Lowest level of an undecomino with free, attractive and hard walls

· · A · ·
B C D · ·
E F G H I
· J K · ·

In the union of these 11 unit squares, a particle has the energy ∫|∇ψ|² + ∮αψ², so that ∂ψ/∂n + αψ = 0 on the boundary. Here α = ∞ (hard, ψ = 0) along the left of BE, the right of K and the right of I; α = −2 along the bottom of E, the top of A and the top of HI; and α = 0 (free, or Neumann) on every other wall. Bound the lowest eigenvalue λ, in the continuum, and decide its sign. Where is the coarse lower bound's slack?

Bounds are rounded outwards (lower ones down, upper ones up). Gaps come from the printed numbers.

Along a straight run of squares, the energy per unit probability is at least the lowest level of an interval with the same length and end coefficients.

direction | runs | length | α at the ends | level ≥
along x | A | 1 | 0, 0 | 0
along x | BCD | 3 | 0, ∞ | 0.2741
along x | EFGHI | 5 | ∞, ∞ | 0.3947
along x | JK | 2 | 0, ∞ | 0.6168
along y | ADGK | 4 | −2, 0 | −4.0001
along y | BE | 2 | −2, 0 | −4.0054
along y | CFJ | 3 | 0, 0 | 0
along y | H, I | 1 | −2, 0 | −4.2657

No square's two runs are cheaper than A's, so slicing gives λ ≥ −4.0001.

From above, try a piecewise bilinear ψ with these corner values:

 ·  · 16 16  ·  ·
 0  0  1  2  ·  ·
 0  0  0  0  0  0
 0  0  0  0  0  0
 ·  0  0  0  ·  ·

Summed over A to K, ∫|∇ψ|² = (1264 + 0 + 4 + 16 + 0 + 0 + 0 + 0 + 0 + 0 + 0)/6 = 214 and ∫ψ² = (3388 + 0 + 4 + 28 + 0 + 0 + 0 + 0 + 0 + 0 + 0)/36 = 95. The integral of ψ² is 256 where α = −2. So λ ≤ −298/95 ≤ −3.136.

Hersch's method gives each shared edge its own number p, and adds p∫ψ² over that edge to the energy on one side and −p∫ψ² on the other, which changes nothing in total. Each square then separates into intervals with these Robin coefficients at their ends (α at walls), and λ is at least the lowest square's level. The table gives each interval's two coefficients and its ground state, with rounded constants and coordinates measured within the square, and adds up the exact levels, each rounded down.

square | x ends: ground state | y ends: ground state | level ≥
A | (0, 0): 1 | (2.28, −2): sinh(2.00y + 1.4) | −3.9804
B | (∞, −2.2): sinh(2.14x) | (0.79, 0): cos(0.787(1−y)) | −4.5793 + 0.6196 = −3.9597
C | (2.2, −2.26): cosh(2.26x + 2.1) | (1.96, 0): cos(1.07(1−y)) | −5.1107 + 1.1465 = −3.9642
D | (2.26, 0): cos(1.11(1−x)) | (2.18, −2.28): cosh(2.28y + 1.9) | 1.2390 − 5.2034 = −3.9644
E | (∞, −0.81): sin(0.741x) | (−2, −0.79): cosh(2.13(1−y) − 0.39) | 0.5488 − 4.5273 = −3.9785
F | (0.81, −0.52): sinh(0.346x + 0.46) | (1.79, −1.96): cosh(1.96y + 1.5) | −0.1198 − 3.8557 = −3.9755
G | (0.52, 0.29): cos(0.865x − 0.54) | (2.65, −2.18): sinh(2.17y + 1.2) | 0.7479 − 4.7283 = −3.9804
H | (−0.29, 0.9): sin(0.538(1−x) + 0.54) | (0, −2): cosh(2.07y) | 0.2890 − 4.2657 = −3.9767
I | (−0.9, ∞): sin(0.542(1−x)) | (0, −2): cosh(2.07y) | 0.2940 − 4.2657 = −3.9717
J | (0, −0.39): cosh(0.668x) | (0, −1.79): cosh(1.88y) | −0.4464 − 3.5196 = −3.9660
K | (0.39, ∞): sin(1.79(1−x)) | (0, −2.65): cosh(2.68y) | 3.1891 − 7.1571 = −3.9680

Hence λ ≥ −3.9804, set by A and G. Subdividing tightens this. Each row below uses the optimal p on its grid for the lower bound, and Rayleigh–Ritz with piecewise biquadratic functions for the upper one. The best trial state's kinetic energy is 4.12. Graded parts grow as 1:3:5:… from both ends.

parts per side | numbers p | functions | lower | upper | gap/kinetic energy | time
1 | 13 | 52 | −3.9801 | −3.9042 | 1.8% | 7 ms
2 equal | 70 | 194 | −3.9762 | −3.9646 | 0.28% | 20 ms
4 graded | 316 | 742 | −3.9730 | −3.9701 | 0.070% | 40 ms
8 graded | 1336 | 2894 | −3.97190 | −3.97135 | 0.013% | 0.2 s
16 graded | 5488 | 11422 | −3.97160 | −3.97146 | 0.0034% | 0.8 s

The attraction pulls λ below zero, which the bilinear trial state is the first to prove.

With undivided squares, the best p makes all 11 levels equal, and their Lagrange multipliers act as probabilities. On the best trial state the 11 inequalities have a total slack of −3.97146 − (−3.9801) ≈ 0.0086. The shares, uncertified, are:

square | multiplier | trial probability | slack
A | 98.5% | 98.5% | 33.1%
D | 1.4% | 1.4% | 33.9%
C | 0.1% | 0.1% | 32.4%
the other eight together | <0.1% | <0.1% | 0.6%